Boundary terms in a cluster bound for the t–J model on the two-leg ladder at n = 1/2

Spin-½ electrons move on an infinite one-dimensional lattice with sites A and B in each cell, and the operators c are projected so that no site is doubly occupied. Each cell's bonds, with the far end's cell offset in brackets, are of two types:
  α (legs): A–A(1), B–B(1)
  β (rungs): A–B
Each site has three bonds.

  H = Σ_bonds [−t T_ij + J(S_i·S_j − (1/4) n_i n_j)],

with T_ij = Σ_σ (c†_iσ c_jσ + h.c.), n_i = n_i↑ + n_i↓ and S_i the spin at i. Here t = 1 and J = 0.4. There are n = 1/2 electrons per site, or 1 per cell, and e is the ground-state energy per site.

Take the cluster A0 B0 A1 B1 A2, with sites numbered 1 to 5 in that order. Sites are named by position, so B1 is site B of cell 1. Which equalities between the means of equivalent operators raise its lower bound on e most, starting from equal weights?

Bounds are rounded outwards (lower ones down, upper ones up). Gaps and percentages come from the printed numbers.

Averaging a ground state over the lattice's symmetries keeps its energy and gives equivalent terms equal means. All sites are equivalent. So if a cluster operator h has the same total coefficient, for each type of term, as one cell of H − μ Σ n_i, then 2e − μ = ⟨h⟩, which is at least the lowest level λ of h over all sectors of particle number and Sᶻ. Each bound has its own best μ, and a cluster's means refer to a mixture of the lowest states of h with the right density. The cluster has the bonds α 13 24 35, β 12 34. Equal weights give
  h = −(2/3)(T_13 + T_24 + T_35) − 0.5(T_12 + T_34) + (4/15)(S_1·S_3 + S_2·S_4 + S_3·S_5) − (1/15)(n_1 n_3 + n_2 n_4 + n_3 n_5) + 0.2(S_1·S_2 + S_3·S_4) − 0.05(n_1 n_2 + n_3 n_4) − μ[0.4(n_1 + n_2 + n_3 + n_4 + n_5)],
and e ≥ −1.0286 at μ ≈ −0.11. The largest sector has 30 states. Some of the means that should agree are (uncertified)
  T_13 0.634, T_24 0.760, T_35 0.643;
  S_1·S_3 −0.078, S_2·S_4 −0.078, S_3·S_5 −0.037;
  n_1 n_3 0.168, n_2 n_4 0.109, n_3 n_5 0.163;
  T_12 0.604, T_34 0.513;
  S_1·S_2 −0.116, S_3·S_4 −0.093;
  n_1 n_2 0.168, n_3 n_4 0.204;
  n_1 0.494, n_2 0.496, n_3 0.517, n_4 0.492, n_5 0.501.

Upper bounds come from trial states. Uncorrelated sites, filled at random, have energy −0.0375. A Fermi sea with one fixed spin direction on each site (a net spin of 0.25 per site) gives e ≤ −0.7179. Matrix-product states of bond dimension 16, 40 and 100 give e ≤ −0.8553, −0.8619 and −0.8632. A gap is the distance from a lower bound to −0.8632, relative to the energy −0.0375 + 0.8632 = 0.8257 gained over the uncorrelated sites.

If operators F and G are equivalent in the lattice, a multiple of F − G may be added to h, and the best one forces ⟨F⟩ = ⟨G⟩. We write S_ij = ½ c†_i σ c_j + h.c. (σ being the Pauli matrices). For the five types of operator whose means disagree most, among simple ones on up to three orbitals, imposing just the most violated relation gives
  T_14 − T_45, with mean 0.338: e ≥ −1.0079;
  n_3 T_14 − n_3 T_45, with mean 0.257: e ≥ −1.0096;
  S_4·S_35 − S_1·S_24, with mean 0.202: e ≥ −1.0133;
  n_5 T_14 − n_1 T_45, with mean 0.193: e ≥ −1.0119;
  S_5·S_34 − S_4·S_12, with mean 0.177: e ≥ −1.0130.
Each step below makes such trials and keeps the best, reoptimizing all coefficients. An arrow is a translation, and ~ another symmetry.
step | F | G | their sites | ⟨F⟩, ⟨G⟩ before | both after | lower bound | its rise as a share of the starting gap
1 | T_14 | T_45 | A0 B1 ~ B1 A2 | 0.524, 0.186 | 0.417 | −1.0079 | 13%
2 | T_24 | T_13 | B0 B1 ~ A0 A1 | 0.740, 0.619 | 0.671 | −1.0017 | 3.7%
3 | n_3 T_25 | n_4 T_25 | A1 B0 A2 ~ B1 B0 A2 | 0.023, −0.100 | 0.004 | −0.9903 | 6.9%
4 | S_4·S_35 | S_1·S_24 | B1 A1 A2 ~ A0 B0 B1 | −0.158, −0.231 | −0.207 | −0.9884 | 1.1%
5 | T_12 | T_34 | A0 B0 → A1 B1 | 0.635, 0.561 | 0.582 | −0.9857 | 1.6%
6 | S_1·S_23 | S_3·S_14 | A0 B0 A1 ~ A1 A0 B1 | −0.134, −0.181 | −0.158 | −0.9822 | 2.1%
7 | T_24 | T_35 | B0 B1 ~ A1 A2 | 0.640, 0.578 | 0.607 | −0.9809 | 0.8%
8 | S_4·S_13 | S_2·S_13 | B1 A0 A1 ~ B0 A0 A1 | −0.182, −0.221 | −0.195 | −0.9799 | 0.6%
9 | S_4·S_23 | S_3·S_45 | B1 B0 A1 ~ A1 B1 A2 | −0.137, −0.172 | −0.149 | −0.9782 | 1.0%

At step 6 the largest mismatch, 0.060 between n_4 and n_1, would have gained 0.0013, against 0.0035 for the one kept. Steps 1, 3, 4, 6, 8 and 9 bring in operators that h did not contain. Rounded to three decimals, the final certificate, at μ = 0.1, adds to h
  0.096(T_14 − T_45) + 0.234(T_24 − T_13) + 0.166(n_3 T_25 − n_4 T_25) + 0.122(S_4·S_35 − S_1·S_24) + 0.239(T_12 − T_34) + 0.476(S_1·S_23 − S_3·S_14) + 0.139(T_24 − T_35) + 0.133(S_4·S_13 − S_2·S_13) + 0.172(S_4·S_23 − S_3·S_45).
With 0, 1, 2, … electrons the lowest levels are about 0.00, −1.49, −2.056, −2.056, −2.056, −1.03. The proved minimum gives e ≥ [−2.0564 + 0.1]/2 = −0.9782.

Optimizing the weights of H's terms imposes 13 relations and gives −1.0044. Whole families add to that:
family | more relations | lower bound | share of that gap closed
+ S_k·S_ij | 17 | −0.9690 | 25%
+ n_k T_ij | 17 | −0.9781 | 19%
+ n_k S_i·S_j | 17 | −0.9805 | 17%
+ T_ij | 2 | −0.9874 | 12%
+ S_i·S_j | 2 | −0.9899 | 10%
+ n_i n_j | 2 | −1.0006 | 2.7%
+ n_k n_i n_j | 5 | −1.0008 | 2.5%
+ the families on up to two orbitals together | 6 | −0.9862 | 13%
+ the families on up to three orbitals together | 62 | −0.9560 | 34%
The single families' largest mismatches at the optimized weights are S_4·S_35 −0.139 against S_1·S_24 −0.245; n_2 T_14 0.290 against n_4 T_23 0.096; n_1 S_4·S_5 −0.0003 against n_5 S_1·S_4 −0.062; T_14 0.561 against T_23 0.323; S_4·S_5 −0.052 against S_1·S_4 −0.162; n_2 n_3 0.241 against n_1 n_4 0.217; n_1 n_2 n_3 0.046 against n_1 n_2 n_4 0.028.
The last row took 0.5 s from a warm start, and the nine chosen relations reach 69% of its gain over their starting point.

The gap 0.0928 of the best bound splits among the terms of H by the difference of their uncertified means:
term | coefficient per site | mean in the bound | in the best trial state | part of the gap
T_ij on α bonds | −1 | 0.5745 | 0.4980 | 0.077
S_i·S_j on α bonds | 0.4 | −0.0824 | −0.0304 | 0.021
S_i·S_j on β bonds | 0.2 | −0.1018 | −0.1265 | −0.005
Three smaller terms, not listed, make up 0.0003.

Result: −0.9560 ≤ e ≤ −0.8632, a gap of 11%. The lower bound comes from adding the families on up to three orbitals together, by a separate certificate that is not shown. The best mean-field energy found, −0.7179, is too high by 0.1453 to 0.2381.